Glauber dynamics of the Ising ferromagnet in a field on the body-centred cubic lattice

Every site of the body-centred cubic lattice (each site has 8 neighbours) has a spin + or −. A configuration's weight has a factor 5/4 per bond with equal spins and 5 per +. At rate 1 each site is redrawn given the rest. Bound the generator's least nonzero decay rate Δ, for all large periodic systems whose sides are multiples of 6 cells.

All bounds and ranges are rounded outwards (lower limits down, upper ones up). The percentage width comes from the printed bounds.

Dobrushin's bound. A one-site difference between two coupled copies heals at rate 1. It spreads to a neighbour no faster than its influence, the total variation by which it changes that neighbour's law. So Δ ≥ 1 − Σ influence. Throughout, outside neighbours are treated as independent, even if shared or adjacent, which only adds cases. A site's law, as one neighbour (the partner) changes, with one row for each value of its odds:
other neighbours | odds +:− without the partner | P(+) if the partner is +, − | influence (decimals rounded up)
+++++++ | 390625:16384 | 1953125/2018661, 78125/82221 | 0.0174
++++++− | 15625:1024 | 78125/82221, 3125/3381 | 0.0260
+++++−− | 625:64 | 3125/3381, 125/141 | 0.0378
++++−−− | 25:4 | 125/141, 5/6 | 5/94
+++−−−− | 4:1 | 5/6, 16/21 | 1/14
++−−−−− | 64:25 | 16/21, 256/381 | 80/889
+−−−−−− | 1024:625 | 256/381, 4096/7221 | 0.1047
−−−−−−− | 16384:15625 | 4096/7221, 65536/143661 | 0.1111
With the largest influences rounded up, 1 − (8·0.1111) gives Δ ≥ 0.1112.

Pairs. Minus the generator is a sum H of projectors hₓ = 1 − (conditional average over site x), which commute unless adjacent, so H² ≥ H + Σ{h,h′} over bonds. Also {h,h′} ≥ −c(h + h′), with c the two sites' maximal correlation given the rest. The largest distinct values:
their odds without each other | joint weights | c²
16384:15625, 16384:15625 | [[268435456,204800000], [204800000,244140625]] | 0.01233
So the largest c equals the largest influence, and this gains nothing on Dobrushin.

The coefficient of h may depend on the other sites, which h leaves alone. An exact check shows {h,h′} + ah + a′h′ ≥ 0 with these a, listed by the site's odds without its partner, for partner +, −:
390625:16384 → 0.04, −0.02; 15625:1024 → 0.05, −0.03; 16384:15625 → 1.59, 0.04; 625:64 → 0.06, −0.03; 1024:625 → 0.44, −0.18; 25:4 → 0.08, −0.05; 64:25 → 0.21, −0.1; 4:1 → 0.12, −0.06
Over its bonds, a site's a add up, for example, to −0.02 + 7·0.05 = 0.33 amid +++++++−; −2·0.03 + 6·0.06 = 0.3 amid ++++++−−; −3·0.03 + 5·0.08 = 0.31 amid +++++−−−; −4·0.05 + 4·0.12 = 0.28 amid ++++−−−−; 3·0.21 − 5·0.06 = 0.33 amid +++−−−−−; 2·0.44 − 6·0.1 = 0.28 amid ++−−−−−−; 1.59 − 7·0.18 = 0.33 amid +−−−−−−−. The largest possible sum is 0.33, so Δ ≥ 0.67.

Clusters. A semidefinite program shares the products in H² among the bonds and the connected sets of k sites, so that each set's Σb{h,h′} + Σah is ≥ 0 for every boundary. Then Δ ≥ 1 − Σa, summed over the sets that contain a site.
k | shapes | boundary cases | Δ ≥ (each a constant) | Δ ≥ (each a depends on the neighbours) | unknowns in the latter | seconds
2 | 1 | 36 | 0.1116 | 0.730 | 16 | 0.07
3 | 1 | 288 | 0.124 | 0.760 | 55 | 0.9
4 | 3 | 2758 | 0.147 | 0.783 | 129 | 69
Without the positive products of non-neighbours, k = 4 gives 0.747.

Upper bound. Δ ≤ ⟨H²⟩/⟨H⟩ for any test function. Take Σεₓuₓ, with u = 1, −1 on +, − and ε of one sign. With dₓ = hₓuₓ, the ratio is 1 + 2Σ_bonds Re(ε*ε′)⟨dd′⟩/Σ_sites |ε|²⟨d²⟩. Each average lies between its extremes over all boundary conditions of a surrounding patch:
patch | ⟨d²⟩ | ⟨dd′⟩ | Δ ≤
16 sites (0.2 s) | 0.144 to 0.274 | −0.0156 to −0.0028 | 0.919
20 sites (4 s) | 0.144 to 0.239 | −0.00998 to −0.00283 | 0.906
Per cell, the last is 1 + (−8·0.00283)/(0.239). So 0.783 ≤ Δ ≤ 0.906, a width of 14% of the upper bound.